A moment bootstrap for the spinless t–V model on a chain with triangles, four-rings and four sites per cell at n = 1/2

Spinless fermions move on an infinite one-dimensional lattice with sites A, B, C and D in each cell. Each cell's bonds, with the far end's cell offset in brackets, are of five types:
  α: A–C, B–D
  β: A–D, B–C
  γ: C–D
  δ: B–A(1)
  ζ: D–C(1)
Coordination numbers are 3 for A and B, and 4 for C and D.

  H = Σ_bonds [−t T_ij + V q_i q_j],

with T_ij = c†_i c_j + h.c. and q_i = n_i − ½. Here t = 1 and V = 2. There are n = 1/2 fermions per site, or 2 per cell, and e is the ground-state energy per site. Which families of operators raise the lower bound on e most?

Bounds on e are rounded outwards (lower ones down, upper ones up), and a tiny safety margin can shift even round values. Gaps and percentages come from the rounded bounds.

For any operators O_a, the matrix ⟨O_a† O_b⟩ is positive semidefinite. The expectation values (moments) of a ground state averaged over the symmetries of H obey this. So the least energy of all symmetric moments that do, and that have the given density, is a lower bound, which a sum of squares certifies. Sites are named by position, so B1 is site B of cell 1. The equations of motion
  [c(A1), H] = −[c(B0) + c(C1) + c(D1)] + 2 [q(B0) + q(C1) + q(D1)] c(A1),
  [c(C1), H] = −[c(D0) + c(A1) + c(B1) + c(D1)] + 2 [q(D0) + q(A1) + q(B1) + q(D1)] c(C1)
suggest which O to try.

Positive density matrices on single bonds, kept throughout, give e ≥ −2.6251. At that optimum the amplitudes g = ⟨c†_i c_j⟩ around site C have Σg² = 4 × 0.500² ≈ 1.000, above Pauli's limit ⟨n⟩(1 − ⟨n⟩) = 0.500 × 0.500 ≈ 0.250. Operators are taken from windows: those of radius 0 to 4, counted in bonds, around the sites D0 C1 hold 2, 8, 12, 16 and 20 sites. Taking as O every c_i and c†_i in the largest window gives −1.6473. With windows of radius 0, 1, 2, 3 and 4 this bound is −2.6251, −1.6771, −1.6594, −1.6541 and −1.6473.

Upper bounds come from trial states. Uncorrelated sites, filled at random, have energy 0. A Hartree–Fock state in a doubled cell (densities that differ by up to 0.69 on equivalent sites) gives e ≤ −1.0045. Matrix-product states of bond dimension 16 and 40 give e ≤ −1.0205 and −1.0210. A gap is the distance from a lower bound to −1.0210, relative to the energy 1.0210 gained over the uncorrelated sites.

Each round now tries every remaining family and keeps the best. One-site operators fill the window of radius 3, and the others that of radius 2, which has 18 bonds. Here a pair i, j is a bond; a triple i, j, k is any three connected sites; l is two bonds from i. Adjoints are included. The 6-site ρ is the density matrix of the sites A0 B0 C0 D0 A1 C1. A ground state also has ⟨[H, O]⟩ = 0, which is tried for number-conserving O of low degree whose equation needs no new moments. Trials above a size limit were skipped. Each entry is the rise of the rounded lower bound, in percent of the distance 0.6263 from −1.6473 to the upper bound, and 0 stands for anything under 0.05.
family | new moments at first | round 1 | round 2 | round 3
{n_i, c†_i c_j} | 198 | 78.3 | 0.2 | 0
c_i c_j | 56 | 40.7 | 0 | 0
q_i c_j | 343 | 89.0 | kept | kept
q_i q_j | 50 | 47.4 | 0 | 0
c†_i c_j c_k | 1524 | 0 | not tried | not tried
c_i c_j c_k | 279 | 47.4 | 0.1 | 0
c†_i c_l | 136 | 0 | 0 | 0
c_i c_l | 80 | 0 | 0 | 0
q_i c_l | 432 | 21.6 | 4.1 | kept
6-site ρ | 443 | 85.6 | 3.3 | 0.8
⟨[H, O]⟩ = 0 | 0 | no equations | 0 | 0
Most of what 6-site ρ offered in round 1 is also supplied by q_i c_j. Most of what {n_i, c†_i c_j} offered in round 1 is also supplied by q_i c_j.

In the ladder each row adds to those above it. The last columns are some uncertified means at one optimum. Sums and limits use their unrounded values.
added | moments | largest matrix | seconds for this solve alone | lower bound | gap | T_ij on α | q_i q_j on α | T_ij on β | T_ij on γ | q_i q_j on γ | Σg² | Pauli's limit
bonds only | 12 | 2 | <0.1 | −2.6251 | 157% | 1.000 | −0.250 | 1.000 | 1.000 | −0.250 | 1.000 | 0.250
c_i | 51 | 20 | <0.1 | −1.6473 | 61% | 0.281 | −0.250 | 0.510 | 0.377 | −0.250 | 0.186 | 0.250
q_i c_j | 394 | 56 | 0.2 | −1.0901 | 6.8% | 0.292 | −0.114 | 0.448 | 0.238 | 0.019 | 0.149 | 0.250
q_i c_l | 1067 | 96 | 1 | −1.0646 | 4.3% | 0.254 | −0.107 | 0.470 | 0.231 | 0.028 | 0.148 | 0.250
6-site ρ | 1354 | 96 | 2 | −1.0597 | 3.8% | 0.250 | −0.103 | 0.483 | 0.219 | 0.034 | 0.154 | 0.250

From the bound −1.0597 after round 3, leaving out c_i costs 0.0412; q_i c_j costs 0.0273; q_i c_l costs 0.0095; 6-site ρ costs 0.0049.

The gap 0.0387 of the best bound splits among the terms of H by the difference of their uncertified means:
term | coefficient per site | mean in the bound | in the best trial state | part of the gap
T_ij on α bonds | −0.5 | 0.2501 | 0.2618 | −0.006
q_i q_j on α bonds | 1 | −0.1035 | −0.1062 | −0.003
T_ij on β bonds | −0.5 | 0.4835 | 0.4647 | 0.009
q_i q_j on β bonds | 1 | −0.1401 | −0.1312 | 0.009
T_ij on γ bonds | −0.25 | 0.2188 | 0.2084 | 0.003
q_i q_j on γ bonds | 0.5 | 0.0341 | 0.0416 | 0.004
T_ij on δ bonds | −0.25 | 0.5086 | 0.4809 | 0.007
q_i q_j on δ bonds | 0.5 | −0.1637 | −0.1530 | 0.005
T_ij on ζ bonds | −0.25 | 0.5201 | 0.4981 | 0.006
q_i q_j on ζ bonds | 0.5 | −0.1452 | −0.1357 | 0.005

Result: −1.0597 ≤ e ≤ −1.0210, a gap of 3.8%. The best mean-field energy found, −1.0045, is too high by 0.0165 to 0.0552.